Supersymmetric fermions on a graph of eight sites and 13 bonds

Spinless fermions may not occupy both ends of a bond, and the bonds are 1–2, 1–3, 1–4, 2–3, 2–5, 3–5, 4–5, 4–6, 4–7, 5–8, 6–7, 6–8, 7–8. Pᵢ projects on the states with all neighbours of i empty, and H = Σᵢ λᵢ²Pᵢ + Σ λᵢλⱼ(Pᵢc†ᵢcⱼPⱼ + h.c.), the second sum over bonds. Find the lowest eigenvalue E₀, and the particle numbers N at which it occurs, for
  (a) λ = (1, 1, 1, 1, 1, 1, 1, 1)
  (b) λ = (2, 2, 2, 1, 1, 2, 2, 2)
  (c) λ = (1, 2, 2, 2, 2, 2, 2, 1)
  (d) λ = (2, 2, 1, 1, 1, 2, 1, 2)

(a) Q = Σ λᵢcᵢPᵢ has Q² = 0 and QQ† + Q†Q = H. So H ≥ 0, and Q pairs every state of positive energy with one of the other parity. Counting configurations by N gives Witten's index 1 − 8 + 15 − 4 = 4, so E₀ = 0. With kets listing the occupied sites, created in ascending order, Q|i⟩ = λᵢ|∅⟩ and
  Q|15⟩ = −|1⟩ + |5⟩; Q|16⟩ = −|1⟩ + |6⟩; Q|17⟩ = −|1⟩ + |7⟩; Q|18⟩ = −|1⟩ + |8⟩; Q|24⟩ = −|2⟩ + |4⟩; Q|26⟩ = −|2⟩ + |6⟩; Q|27⟩ = −|2⟩ + |7⟩; Q|28⟩ = −|2⟩ + |8⟩; Q|34⟩ = −|3⟩ + |4⟩; Q|36⟩ = −|3⟩ + |6⟩; Q|37⟩ = −|3⟩ + |7⟩; Q|38⟩ = −|3⟩ + |8⟩; Q|48⟩ = −|4⟩ + |8⟩; Q|56⟩ = −|5⟩ + |6⟩; Q|57⟩ = −|5⟩ + |7⟩
  Q|156⟩ = |15⟩ − |16⟩ + |56⟩; Q|157⟩ = |15⟩ − |17⟩ + |57⟩; Q|248⟩ = |24⟩ − |28⟩ + |48⟩; Q|348⟩ = |34⟩ − |38⟩ + |48⟩
On N = 1 to 3, Q has the ranks 1, 7, 4, whatever the λ, as rescaling each ket by the product of its λᵢ shows. A sector has as many zero-energy states as configurations, minus the ranks of Q into it and out of it. At N = 2 the number of zero-energy states is 15 − 7 − 4 = 4, such as |26⟩ − |27⟩ − |36⟩ + |37⟩. On that state Q gives the coefficients −1 + 1 on |2⟩, 1 − 1 on |3⟩, 1 − 1 on |6⟩, −1 + 1 on |7⟩, and Q† finds no free site. All these sums vanish. So E₀ = 0, and it occurs only at N = 2.

(b) Now
  Q|15⟩ = −|1⟩ + 2|5⟩; Q|16⟩ = −2|1⟩ + 2|6⟩; Q|17⟩ = −2|1⟩ + 2|7⟩; Q|18⟩ = −2|1⟩ + 2|8⟩; Q|24⟩ = −|2⟩ + 2|4⟩; Q|26⟩ = −2|2⟩ + 2|6⟩; Q|27⟩ = −2|2⟩ + 2|7⟩; Q|28⟩ = −2|2⟩ + 2|8⟩; Q|34⟩ = −|3⟩ + 2|4⟩; Q|36⟩ = −2|3⟩ + 2|6⟩; Q|37⟩ = −2|3⟩ + 2|7⟩; Q|38⟩ = −2|3⟩ + 2|8⟩; Q|48⟩ = −2|4⟩ + |8⟩; Q|56⟩ = −2|5⟩ + |6⟩; Q|57⟩ = −2|5⟩ + |7⟩
  Q|156⟩ = 2|15⟩ − |16⟩ + 2|56⟩; Q|157⟩ = 2|15⟩ − |17⟩ + 2|57⟩; Q|248⟩ = 2|24⟩ − |28⟩ + 2|48⟩; Q|348⟩ = 2|34⟩ − |38⟩ + 2|48⟩
On N = 1 to 3, Q has the ranks 1, 7, 4. At N = 2 the number of zero-energy states is 15 − 7 − 4 = 4, such as |26⟩ − |27⟩ − |36⟩ + |37⟩. On that state Q gives the coefficients −2 + 2 on |2⟩, 2 − 2 on |3⟩, 2 − 2 on |6⟩, −2 + 2 on |7⟩, and Q† finds no free site. All these sums vanish. So E₀ = 0, and it occurs only at N = 2.

(c) Now
  Q|15⟩ = −2|1⟩ + |5⟩; Q|16⟩ = −2|1⟩ + |6⟩; Q|17⟩ = −2|1⟩ + |7⟩; Q|18⟩ = −|1⟩ + |8⟩; Q|24⟩ = −2|2⟩ + 2|4⟩; Q|26⟩ = −2|2⟩ + 2|6⟩; Q|27⟩ = −2|2⟩ + 2|7⟩; Q|28⟩ = −|2⟩ + 2|8⟩; Q|34⟩ = −2|3⟩ + 2|4⟩; Q|36⟩ = −2|3⟩ + 2|6⟩; Q|37⟩ = −2|3⟩ + 2|7⟩; Q|38⟩ = −|3⟩ + 2|8⟩; Q|48⟩ = −|4⟩ + 2|8⟩; Q|56⟩ = −2|5⟩ + 2|6⟩; Q|57⟩ = −2|5⟩ + 2|7⟩
  Q|156⟩ = 2|15⟩ − 2|16⟩ + |56⟩; Q|157⟩ = 2|15⟩ − 2|17⟩ + |57⟩; Q|248⟩ = |24⟩ − 2|28⟩ + 2|48⟩; Q|348⟩ = |34⟩ − 2|38⟩ + 2|48⟩
On N = 1 to 3, Q has the ranks 1, 7, 4. At N = 2 the number of zero-energy states is 15 − 7 − 4 = 4, such as |26⟩ − |27⟩ − |36⟩ + |37⟩. On that state Q gives the coefficients −2 + 2 on |2⟩, 2 − 2 on |3⟩, 2 − 2 on |6⟩, −2 + 2 on |7⟩, and Q† finds no free site. All these sums vanish. So E₀ = 0, and it occurs only at N = 2.

(d) Now
  Q|15⟩ = −|1⟩ + 2|5⟩; Q|16⟩ = −2|1⟩ + 2|6⟩; Q|17⟩ = −|1⟩ + 2|7⟩; Q|18⟩ = −2|1⟩ + 2|8⟩; Q|24⟩ = −|2⟩ + 2|4⟩; Q|26⟩ = −2|2⟩ + 2|6⟩; Q|27⟩ = −|2⟩ + 2|7⟩; Q|28⟩ = −2|2⟩ + 2|8⟩; Q|34⟩ = −|3⟩ + |4⟩; Q|36⟩ = −2|3⟩ + |6⟩; Q|37⟩ = −|3⟩ + |7⟩; Q|38⟩ = −2|3⟩ + |8⟩; Q|48⟩ = −2|4⟩ + |8⟩; Q|56⟩ = −2|5⟩ + |6⟩; Q|57⟩ = −|5⟩ + |7⟩
  Q|156⟩ = 2|15⟩ − |16⟩ + 2|56⟩; Q|157⟩ = |15⟩ − |17⟩ + 2|57⟩; Q|248⟩ = 2|24⟩ − |28⟩ + 2|48⟩; Q|348⟩ = 2|34⟩ − |38⟩ + |48⟩
On N = 1 to 3, Q has the ranks 1, 7, 4. At N = 2 the number of zero-energy states is 15 − 7 − 4 = 4, such as |26⟩ − 2|27⟩ − 2|36⟩ + 4|37⟩. On that state Q gives the coefficients −2 + 2 on |2⟩, 4 − 4 on |3⟩, 2 − 2 on |6⟩, −4 + 4 on |7⟩, and Q† finds no free site. All these sums vanish. So E₀ = 0, and it occurs only at N = 2.